Ising model on the hexagonal lattice of chains, with J₁, J₂, J₃, Y and h

The infinite hexagonal lattice of chains consists of the integer points (x, y, z), with metric R² = 3x² + 3xy + 3y² + 2z². Each site has a spin σ = ±1, and H = Σ J σᵢσⱼ + Σ Y σᵢσⱼσₖσₗ − Σ h σᵢ, counting each pair once, with couplings labelled by symmetry class. Y acts on every image of the rectangle (0,0,0), (1,0,0), (0,0,1), (1,0,1) (3 per site).

class | R² | example | pairs per site
1 | 2 | (0,0,0) to (0,0,1) | 1
2 | 3 | (0,0,0) to (1,0,0) | 3
3 | 5 | (0,0,0) to (1,0,1) | 6

Bound the ground-state energy per site, E₀, for (J₁, J₂, J₃, Y, h) = (3, 1, 1, 1, 9), (−4, 1, 1, −1, 3) and (5, −1, 1, 1, 6).

With spatial averages M = ⟨σ⟩, C = ⟨σᵢσⱼ⟩ and U = ⟨σᵢσⱼσₖσₗ⟩, the energy per site is E = J₁C₁ + 3J₂C₂ + 6J₃C₃ + 3YU − hM. An inequality that holds in every state of a small cluster can be averaged over all the cluster's symmetry images. That makes it a linear constraint on these moments in any configuration, periodic or not. Below, a, b, c, … are the values on a cluster's sites, in order, and brackets give the classes of their pairs. Each step adds a constraint that the last optimum violates, and minimizes E again. The steps were picked from a wider search, with the final certificate known.

For (3, 1, 1, 1, 9), E = −9M + 3C₁ + 3C₂ + 6C₃ + 3U. Term by term, E ≥ −24 at the moments (M, C₁, C₂, C₃, U) = (1, −1, −1, −1, −1).
On the pair a (0,0,0), b (1,0,1) [in class 3], L₁ = ⟨(1−a)(1−b)⟩ = 1 − 2M + C₃ ≥ 0. It was −2 at the last optimum; now linear programming gives E ≥ −15 at (0, −1, −1, −1, −1).
On the rectangle a (0,0,0), b (1,0,0), c (0,0,1), d (1,0,1) [ac, bd in class 1; ab, cd in 2; ad, bc in 3; abcd in U], ⟨(1−a)(1−b)(1−c)(1−d) + (1+a)(1+b)(1+c)(1+d)⟩ = 2 + 4C₁ + 4C₂ + 4C₃ + 2U, so L₂ = 1 + 2C₁ + 2C₂ + 2C₃ + U ≥ 0. It was −6; now E ≥ −9 at (1, −1, 0, 1, −1).
On (0,0,0), (1,0,0) [in class 2], L₃ = ⟨(1−a)(1−b)⟩ = 1 − 2M + C₂ ≥ 0. It was −1; now E ≥ −33/4 at (3/4, −1, 1/2, 1/2, −1).
On the sites of L₂, ⟨(1−a)(1+b)(1−c)(1+d) + (1+a)(1−b)(1+c)(1−d)⟩ = 2 + 4C₁ − 4C₂ − 4C₃ + 2U, so L₄ = 1 + 2C₁ − 2C₂ − 2C₃ + U ≥ 0. It was −4; now E ≥ −15/2 at (1/2, 0, 0, 0, −1).
On a (0,0,0), b (1,0,0), c (0,1,0), d (0,0,1), e (1,0,1), add these lines, whose means follow the arrows:
  −2(a + b + d + e) − 4c → −12M
  ad + be → 2C₁
  2(ac + bc) + ab + de → 6C₂
  2(cd + ce) + ae + bd → 6C₃
  abde → U
Over 2⁵ states the least sum is −5, so L₅ = 5 − 12M + 2C₁ + 6C₂ + 6C₃ + U ≥ 0. It was −2; now E ≥ −7 at (1/3, 0, 1/3, −1/3, −1).
On the sites of L₂, ⟨(1−a)(1+b)(1+c)(1−d) + (1+a)(1−b)(1−c)(1+d)⟩ = 2 − 4C₁ − 4C₂ + 4C₃ + 2U, so L₆ = 1 − 2C₁ − 2C₂ + 2C₃ + U ≥ 0. It was −4/3; now E ≥ −6 at (1/3, −1/3, 1/3, −1/3, −1/3).
The certificate is E + 6 = (3/4)L₂ + (3/4)L₄ + (3/4)L₅ + (3/4)L₆, in which no term is negative. From above, a search of periodic cells suggests σ = −1 only where 2x − 2y + 3z ≡ 0, 2 mod 6 (6-site cell). Per cell 4 of 6, 6 of 18 and 24 of 36 pairs are antiparallel, which matches the optimum, so E₀ = −6.
Relative to the ordering energy (a uniformly random configuration’s energy minus this one’s), 6, the gap went 300%, 150%, 50%, 38%, 25%, 17%, 0, and dropping one constraint reopens it to 50% (L₂), 33% (L₄), 25% (L₅) or 17% (L₆). For general couplings the multipliers are J₁ − 3J₂ + 6J₃ − 6Y on L₁, (4J₁ − 3J₂ + 24J₃ − 6Y − 2h)/12 on L₂, (J₁ − 3J₂ − 12J₃ + 12Y + h)/12 on L₄, (6J₂ + 12Y + h − 2J₁ − 12J₃)/12 on L₅ and (6Y − J₁)/4 on L₆. Varying h alone, the proof holds for 0 ≤ h ≤ 27/2.

For (−4, 1, 1, −1, 3), E = −3M − 4C₁ + 3C₂ + 6C₃ − 3U. With L₁ to L₆, E ≥ −15 at (−1/3, 1, −1, −1, 1).
On (0,0,0), (0,1,0), (1,0,1) [ab in 2; ac, bc in 3], ⟨(a+b+c)²⟩ = 3 + 2C₂ + 4C₃ ≥ 1, as the sum is odd, so L₇ = 1 + C₂ + 2C₃ ≥ 0. It was −2; now E ≥ −11 at (1/3, 1, −1/3, −1/3, 1).
The certificate is E + 11 = L₁ + (1/2)L₃ + (5/2)L₇ + 4(1 − C₁) + 3(1 − U). Take σ = −1 only where x − y ≡ 0 mod 3 (3-site cell). Per cell 0 of 3, 6 of 9 and 12 of 18 pairs are antiparallel, which matches the optimum, so E₀ = −11.
Relative to the ordering energy, 11, the gap went 36%, 0, and dropping one constraint reopens it to 36% (L₇). Dropping just L₁ or L₃ costs nothing. As C₃ = −1/3 + (1/3)L₁ − (1/3)L₃ + (1/3)L₇, any configuration within ε of E₀ has −1/3 − (2/3)ε ≤ C₃ ≤ −1/3 + (1/3)ε.

For (5, −1, 1, 1, 6), E = −6M + 5C₁ − 3C₂ + 6C₃ + 3U. With L₁ to L₇, E ≥ −11 at (0, −1, 1, −1, 1).
The certificate is E + 11 = 3L₁ + 2L₂ + (3/4)L₄ + (1/4)L₆ + 5(1 − C₂). Take σ = −1 only where z ≡ 0 mod 2 (2-site cell). Per cell 2 of 2, 0 of 6 and 12 of 12 pairs are antiparallel, which matches the optimum, so E₀ = −11.
Relative to the ordering energy, 11, dropping one constraint reopens the gap to 18% (L₁), 27% (L₄) or 9.1% (L₆). Dropping just L₂ costs nothing. The simpler choice of σ = +1 everywhere has moments (1, 1, 1, 1, 1), so the certificate's nonzero term is L₂ = 8, and it lies 2·8 = 16 above the lower bound.

The searches whose results were kept took 1 s.